Bose–Hubbard model on the simple orthorhombic lattice at filling 3/2

Each site of the infinite simple orthorhombic lattice holds any number of bosons, n = b†b. A site has 2 a-axis bonds, 2 b-axis bonds and 2 c-axis bonds.
H = −Σ_a-axis K_ij − 2 Σ_b-axis K_ij − 3 Σ_c-axis K_ij + Σ u_i, with K_ij = b_i†b_j + h.c. and u = 20n(n − 1).
Bound e, the lowest energy per site at mean density ⟨n⟩ = 3/2.

Bounds and percentage ranges are rounded outwards (lower ends down, upper ends up). Gaps and other percentages come from the printed numbers.

Anderson's bound writes H as a sum of overlapping cluster Hamiltonians h, each at least its lowest level. A chemical potential handles the density: replacing u by v = u − 24n shifts e by −36. Each h conserves N = Σ n, so small N can be diagonalized (levels at or near the minimum are rounded down, to certified floors). For the tail of large N, h is bounded by a sum of one-site floors, since ±K_ij ≤ n_i + n_j.
An a-axis bond has h = −K₁₂ + (1/12)(v₁ + v₂). On |2, 1⟩, |3, 0⟩ (symmetrized) it is [−14/3, −√3; −√3, 4]. For N = 0…4 the lowest levels are 0, −3, −4.937, −5.0001, −3.585. For whole n the floor is (5/3)n² − (14/3)n ≥ 3n − 26/3 on each end, so h ≥ 3N − 52/3, which is at least −2.3334 from N = 5 on.
A b-axis bond has 2 times the h of an a-axis bond.
A c-axis bond has 3 times the h of an a-axis bond.
So e ≥ 36 − 5.0001 − 10.0002 − 15.0003 ≥ 5.999.

For the star of bonds around a site, let h be 0.56u − 19.4n at the centre, plus the mean of 0.07u − 2.2n − K over its 2 a-axis neighbours, plus the mean of 0.15u − 4.7n − 2K over its 2 b-axis neighbours, plus the mean of 0.22u − 7.2n − 3K over its 2 c-axis neighbours. For N = 0…13 the lowest levels are 0, −19.819, −25.009, −29.249, −32.575, −35.256, −37.256, −38.759, −39.926, −40.688, −41.0139, −40.972, −40.582, −39.812, and none is below −38.639 from there to N = 18. For whole n the floor is 11.2n² − 36.6n ≥ 2.6n − 33.6 on the centre, 0.7n² − 2.3n ≥ 2.6n − 8.4 on each of 2 tips, 1.5n² − 4.85n ≥ 2.6n − 8.9 on each of 2 tips and 2.2n² − 7.3n ≥ 2.6n − 11 on each of 2 tips, so h ≥ 2.6N − 90.2, which is at least −40.8 from N = 19 on. The stars add up to H with u replaced by u − 33.5n, so e ≥ 50.25 − 41.0139 ≥ 9.236.

Trial states bound e from above. The best Gutzwiller product of one-site states that was found has probabilities P(0), P(1), … ≈ 0.026, 0.493, 0.436, 0.044, 0.001, <0.001, … with |⟨b⟩| = 1.02. From its unrounded amplitudes, on-site energy 22.9243 and hopping −12.5365 give e ≤ 10.388. Products of clusters of 2 sites, holding 1/2 of the c-axis bonds, give 10.271. Those of 4 sites, holding 3/4 of the c-axis bonds, give 10.208.

In the table, a cluster's bonds first have equal weights within a class, each with its share of its ends. Then each u, n and bond gets its own weight. The chemical potential is optimized for every entry. Sectors up to the listed N are certified one by one, on symmetric states, which hold the lowest level by Perron–Frobenius. Gaps from the reweighted bounds to 10.208 are relative to T = 12.6, the size of the hopping energy in the cluster product.
clusters | sites | N ≤ | states in the largest sector | e ≥ (equal) | e ≥ (reweighted) | gap | seconds
bonds | 2, 2, 2 | 24 | 13 | 5.999 | 5.999 | 33% | 0.3
4-rings | 4, 4, 4 | 10 | 76 | 8.079 | 8.240 | 16% | 0.3
stars | 7 | 21 | 52052 | 9.239 | 9.263 | 7.5% | 34

Once averaged over the lattice's symmetries, a state has the same ⟨n⟩, ⟨u⟩ and ⟨K⟩ throughout each class, and reweighting exploits that. The optimum of the equally weighted stars has these uncertified averages:
part | averages | its best share of the class's u or K
α: 1 site of degree 6 | ⟨n⟩ = 1.51, ⟨u⟩ = 23.22 | 0.56
β: 2 sites of degree 1 | ⟨n⟩ = 1.47, ⟨u⟩ = 20.63 | 0.07
γ: 2 sites of degree 1 | ⟨n⟩ = 1.49, ⟨u⟩ = 21.87 | 0.15
δ: 2 sites of degree 1 | ⟨n⟩ = 1.50, ⟨u⟩ = 22.44 | 0.22
2 a-axis bonds α–β | ⟨K⟩ = 2.07 | 1.00
2 b-axis bonds α–γ | ⟨K⟩ = 2.21 | 1.00
2 c-axis bonds α–δ | ⟨K⟩ = 2.29 | 1.00
After reweighting, ⟨u⟩ = 22.58 on sites, ⟨K⟩ = 2.10 on a-axis bonds, ⟨K⟩ = 2.20 on b-axis bonds and ⟨K⟩ = 2.27 on c-axis bonds. Leaving the weights of n or of u unoptimized gives 9.243 or 9.240. With all weights free, also making equivalent sites agree on every P(n) up to n = 5 adds nothing visible. At the reweighted optimum (9.263) the 7-site cluster has N = 10 and 11 with weights 0.50 and 0.50, and P(n) ≈ 0.024, 0.490, 0.447, 0.038, 0.001, <0.001, … on a site of degree 6, against 0.026, 0.493, 0.438, 0.042, 0.001, <0.001, … in the cluster product. Thus 9.263 ≤ e ≤ 10.208, and the Gutzwiller bound is too high by 1.4% to 9.0% of T.

With the hopping scaled by s, using reweighted 4-rings:
s | e ≥ | Gutzwiller e ≤ | its largest |⟨b⟩|
1/4 | 17.614 | 18.263 | 0.81
1/2 | 14.790 | 16.037 | 0.90
3/4 | 11.638 | 13.381 | 0.97
5/4 | 4.654 | 7.136 | 1.06
3/2 | 0.923 | 3.684 | 1.09
2 | −6.858 | −3.652 | 1.12
As e is concave in s, the true hopping energy at s = 1 is at least (−6.858 − 10.208)/1 = −17.066 and at most (10.208 − 17.614)/0.75 < −9.874.